Slicing a valley into transverse oscillators

(a) A particle in two dimensions has H = −∇² + V with V = 4x⁴ − x³ + 16x⁴y² (ħ²/2m = 1). E₀ is its lowest energy. Bound E₀ from below by solving for y at fixed x, and from above by a trial state.
(b) As in (a), with V = 4x⁴ − 4x³ + 16x⁴y².

Bounds are rounded outwards (lower ones down, upper ones up). Gaps and percentages come from the rounded numbers as printed.

(a) At fixed x the y oscillator has energy at least 4x². So E₀ is at least the lowest level of a particle on the line, for which now V = 4x⁴ − x³ + 4x². For real W(x), integrating ‖ψ′ + Wψ‖² by parts gives H = A†A + U, with A = d/dx + W and U = V + W′ − W². As A†A ≥ 0, E₀ ≥ inf U, and a number lies under U if the difference can be written with no negative term.

With W = ax, U = 4x⁴ − x³ + (4 − a²)x² + a, and inf U is largest near a = 2.25. For W = 7x/3,
  W′ = 7/3 and W² = 49x²/9
  U = 4x⁴ − x³ − 13x²/9 + 7/3
  U − 2 = 4x⁴ − x³ − 13x²/9 + 1/3 = 4(x² − x/8 − 1/4)² + (3/16)(x − 2/3)² + 11x²/36 ≥ 0
so E₀ ≥ 2.

Upper bound, in the plane. Under ψ², let x and y be independent Gaussians with variances α and β, and means x₀ and 0. The Gaussian has ⟨H⟩ = 1/(4α) + 1/(4β) + 4x₀⁴ − x₀³ + 24x₀²α − 3x₀α + 12α² + β(16x₀⁴ + 96x₀²α + 48α²), and α = 1/6, β = 1/2 and x₀ = 0 give E₀ ≤ 3/2 + 1/2 + 1/3 + 2/3 = 3.

So 2.00 ≤ E₀ ≤ 3.00, a gap of 36% of the zero-point energy (2.78). Numerically (uncertified) E₀ ≈ 2.779. On the same scale the lower bound misses it by 28%, and the upper by 7.9%. The problem on the line has its level near 2.475, so slicing causes 39% of the best lower bound's miss.

(b) At fixed x the y oscillator has energy at least 4x². So E₀ is at least the lowest level of a particle on the line, for which now V = 4x⁴ − 4x³ + 4x².

With W = ax, U = 4x⁴ − 4x³ + (4 − a²)x² + a, and inf U is largest near a = 1.75. For W = 5x/3,
  W′ = 5/3 and W² = 25x²/9
  U = 4x⁴ − 4x³ + 11x²/9 + 5/3
  U − 5/3 = 4x⁴ − 4x³ + 11x²/9 = 4x²(x − 1/2)² + 2x²/9 ≥ 0
so E₀ ≥ 5/3 > 1.66.

With W = bx + a, U = 4x⁴ − 4x³ + (4 − b²)x² − 2abx + b − a², and inf U is largest near a = −0.185 and b = 2.14. For W = 2x − 1/6,
  W′ = 2 and W² = 4x² − 2x/3 + 1/36
  U = 4x⁴ − 4x³ + 2x/3 + 71/36
  U − 11/6 = 4x⁴ − 4x³ + 2x/3 + 5/36 = 4(x² − x/2 − 1/6)² + x²/3 + 1/36 ≥ 0
so E₀ ≥ 11/6 > 1.83.

Upper bound, in the plane. The Gaussian has ⟨H⟩ = 1/(4α) + 1/(4β) + 4x₀⁴ − 4x₀³ + 24x₀²α − 12x₀α + 12α² + β(16x₀⁴ + 96x₀²α + 48α²), and α = 1/6, β = 1/3 and x₀ = 1/6 give E₀ ≤ 3/2 + 3/4 + 31/324 + 145/243 = 715/243 < 2.95.

So 1.83 ≤ E₀ ≤ 2.95, a gap of 36% of the zero-point energy (3.07). Numerically (uncertified) E₀ ≈ 2.645. On the same scale the lower bounds 1.66 and 1.83 miss it by 32% and 27%, and the upper by 9.9%. The problem on the line has its level near 2.326, so slicing causes 39% of the best lower bound's miss.